The hyperfine ground state of a copper complex with 13 nuclei

A spin 1/2, S₁, has H = Σ A S₁·I (model values, MHz) with 1 × ⁶³Cu (I = 3/2, A = 50), 1 × ¹H (I = 1/2, A = 15), 2 × ¹⁴N (I = 1, A = 6), 1 × ³¹P (I = 1/2, A = 4) and 8 × ¹H (I = 1/2, A = −1). Bound the lowest energy E₀.

Bounds are rounded outwards (lower ones down, upper ones up), term by term in the sums for δ. Errors come from the printed bounds.

E₀ is at least the sum of the minima of H's parts, and for spins a ≤ b a dot product lies between −a(b+1) and ab. Nucleus by nucleus, E₀ ≥ −50×(1/2)×(3/2 + 1) − 15×(1/2)×(1/2 + 1) − 2×6×(1/2)×(1 + 1) − 4×(1/2)×(1/2 + 1) − 8×1×(1/2)×(1/2) = −90.75.

Call the groups' total spins S₂ to S₆. A star of bonds has no sign problem, so by Perron–Frobenius the ground state has each at its largest size, K = 3/2 for S₂, 1/2 for S₃, 2×1 = 2 for S₄, 1/2 for S₅ and 8×1/2 = 4 for S₆. Lieb–Mattis gives its total spin, S = |3/2 + 1/2 + 2 + 1/2 − 4 − 1/2| = 0. The collinear state gives E₀ ≤ −(1/2)×(50×3/2 + 15×1/2 + 6×2 + 4×1/2 + 1×4) = −50.25, and group by group E₀ ≥ −50×(1/2)×(3/2 + 1) − 15×(1/2)×(1/2 + 1) − 6×(1/2)×(2 + 1) − 4×(1/2)×(1/2 + 1) − 1×(1/2)×4 = −87.75.

Slice the couplings into nested layers, each with one coupling to a sum of spins S(…):
  35 S₁·S₂ ≥ −35×(1/2)×(3/2 + 1) = −43.75
  9 S₁·S(2,3) ≥ −9×(1/2)×(2 + 1) = −13.5
  2 S₁·S(2,3,4) ≥ −2×(1/2)×(4 + 1) = −5
  4 S₁·S(2,3,4,5) ≥ −4×(1/2)×(9/2 + 1) = −11
  −S₁·S₆ ≥ −1×(1/2)×4 = −2
So E₀ ≥ −75.25.

The negative couplings give at least −2, and the positive ones can be treated better. For spin 1/2 and A > 0 the ground state has every group up and the central spin down, mixed with single flip-flops. Its energy is −ΣAK/2 − δ, where the secular equation reads δ = Σ A²K/(2ΣAK + 2δ − A). Here 2ΣAK = 193 and A²K = 50²×3/2 = 3750, 15²×1/2 = 112.5, 6²×2 = 72, 4²×1/2 = 8. The right side falls with δ, so upper and lower bounds alternate, starting from half the largest A:
  δ ≤ 25 gives δ ≥ 3750/193 + 112.5/228 + 72/237 + 8/239 ≥ 19.43 + 0.49 + 0.3 + 0.03 = 20.25
  δ ≥ 20.25 gives δ ≤ 3750/183.5 + 112.5/218.5 + 72/227.5 + 8/229.5 ≤ 20.44 + 0.52 + 0.32 + 0.04 = 21.32
  δ ≤ 21.32 gives δ ≥ 3750/185.64 + 112.5/220.64 + 72/229.64 + 8/231.64 ≥ 20.2 + 0.509 + 0.313 + 0.034 = 21.056
  δ ≥ 21.056 gives δ ≤ 3750/185.112 + 112.5/220.112 + 72/229.112 + 8/231.112 ≤ 20.259 + 0.512 + 0.315 + 0.035 = 21.121
So E₀ ≥ −2 − (193/4 + 21.121) = −71.371.

From above, couple spins of sizes a and b to c (a ⊗ b → c), step by step. In a coupled state Sᵢ acts as gᵢS(X) (projection theorem), with g = 1 at first. Joining X to Y adds the energy G times the product S(X)·S(Y), where G = Σ A gᵢgⱼ over the bonds between them:
  Align S(3,4,5) to 3: g = 1/6 for spin 1/2 and 2/3 for spin 2.
  S₁ with S₂, 1/2 ⊗ 3/2 → 1: product (2 − 0.75 − 3.75)/2 = −1.25, G = 50, energy −62.5; g scales by (0.75 − 1.25)/2 = −1/4 and 5/4.
  S(1,2) with S(3,4,5), 1 ⊗ 3 → 4: product (20 − 2 − 12)/2 = 3, G = 15×(−1/4)×(1/6) + 6×(−1/4)×(2/3) + 4×(−1/4)×(1/6) = −43/24, energy −5.375; g scales by (2 + 3)/20 = 1/4 and 3/4.
  S(1…5) with S₆, 4 ⊗ 4 → 0: product (0 − 20 − 20)/2 = −20, G = −1×(−1/16) = 0.0625, energy −1.25.
So E₀ ≤ −62.5 − 5.375 − 1.25 = −69.125, with S = 0.

Diagonalizing 158 states certifies −70.949 ≤ E₀ ≤ −70.948 MHz. Measured from the upper end, and relative to the 20.698 that it gains below the collinear state, the errors are 95.7% for nuclei, 81% for groups, 21% for layers, 2.0% for δ and 8.8% for the coupled state.